A massless particle in a stretched-exponential well in one dimension: local-energy bounds for a nonlocal operator

In the continuum in one dimension (ħ = c = 1), H = |p| + V(r), where |p| = √(−∇²), r = |x| and V = −5e^(−√r). Bound the lowest level E for even parity and odd parity. Gaps are relative to the binding energy.

Bounds are rounded outwards (lower ones down, upper ones up). Gaps come from the printed numbers.

Dividing out x turns the odd sector into the radial problem in D = 3 dimensions, and the even one has D = 1. The kernel of |p| is negative off the diagonal, so Barta's inequality survives: E ≥ inf L, with L = V + (|p|ψ)/ψ, for any positive ψ. Take ψ = z^h Q(z), with z = a²/(a² + r²), h = (D + 1)/2 and a polynomial Q. Since z^h is the Poisson kernel, |p| acts on it by a derivative in a, and further derivatives give |p|z^(h+j) = z^h Tⱼ(z)/a, with T₀ = 2hz − 1 and Tⱼ₊₁ = Tⱼ + [Tⱼ/2 − (1 − z)(hTⱼ + zTⱼ′)]/(h + j). For each number of terms, a is chosen anew and linear programs choose Q, which is rounded to integers, and interval arithmetic proves each infimum. The tables show L at a few radii, the Ritz upper bound from the same functions, and the gap between the two bounds.

For even parity, D = 1, and the recursion starts with T₀ = −1 + 2z, T₁ = −1/2 − 2z + 4z², T₂ = −3/8 − 3z/4 − 3z² + 6z³ and T₃ = −5/16 − z/2 − z² − 4z³ + 8z⁴.
- a = 0.5 and Q = 1 give L = V + (−2 + 4z) ≥ −3.09, tightest at r ≈ 0 and 1.3. This ψ has ⟨|p|⟩ = 1 and ⟨V⟩ ≈ −3.1285.
- a = 0.4 and Q = 16 − 21z + 12z² give L = V + (−50 + 325z − 600z² + 360z³)/(2Q) ≥ −2.53, tightest at r ≈ 0, 0.25 and 1.5.
- a = 0.4 and Q = 29 − 63z + 80z² − 18z³ − 51z⁴ + 34z⁵ give L ≥ −2.36, tightest at r ≈ 0, 0.18 and 0.45.
- With two or four terms the search removed under 15% of the error, so no bound is listed.
terms | L(0.06) | L(0.2) | L(0.4) | L(0.8) | L(2) | lower | upper | gap | lower bound's time
1 | −1.97 | −1.75 | −2.22 | −2.92 | −2.98 | −3.09 | −2.128 | 44% | 8 ms
3 | −1.70 | −2.45 | −2.22 | −2.29 | −2.48 | −2.53 | −2.181 | 16% | 0.2 s
6 | −1.74 | −2.34 | −2.34 | −2.26 | −2.29 | −2.36 | −2.185 | 8.0% | 0.3 s
With up to eight terms Ritz reaches −2.185, which leaves a gap of 8.0% of the binding energy, itself about 2.19.

For odd parity, D = 3, and the recursion starts with T₀ = −1 + 4z, T₁ = −1/4 − 2z + 6z², T₂ = −1/8 − z/2 − 3z² + 8z³ and T₃ = −5/64 − z/4 − 3z²/4 − 4z³ + 10z⁴.
- a = 0.8 and Q = 1 give L = V + (−5 + 20z)/4 ≥ −1.9, tightest at r ≈ 2.6. This ψ has ⟨|p|⟩ = 15/8 and ⟨V⟩ ≈ −2.3266.
- a = 1 and Q = 11 − 21z + 15z² give L = V + (−61 + 628z − 1368z² + 960z³)/(8Q) ≥ −1.05, tightest at r ≈ 0 and 3.5.
- a = 1 and Q = 23 − 88z + 174z² − 167z³ + 60z⁴ + 3z⁵ give L ≥ −0.867, tightest at r ≈ 0.53, 1.2 and 3.8.
- With two or four terms the search removed under 15% of the error, so no bound is listed.
terms | L(0.25) | L(0.8) | L(1.5) | L(3) | L(8) | lower | upper | gap | lower bound's time
1 | 0.27 | −0.79 | −1.61 | −1.80 | −1.50 | −1.9 | −0.451 | 183% | 7 ms
3 | 0.246 | −1.019 | −0.826 | −1.035 | −0.900 | −1.05 | −0.7796 | 34% | 0.2 s
6 | −0.117 | −0.792 | −0.826 | −0.851 | −0.759 | −0.867 | −0.7906 | 9.7% | 0.3 s
With up to eight terms Ritz reaches −0.7907, which leaves a gap of 9.6% of the binding energy, itself about 0.791.

The step from even parity to odd parity is between 1.31 and 1.57.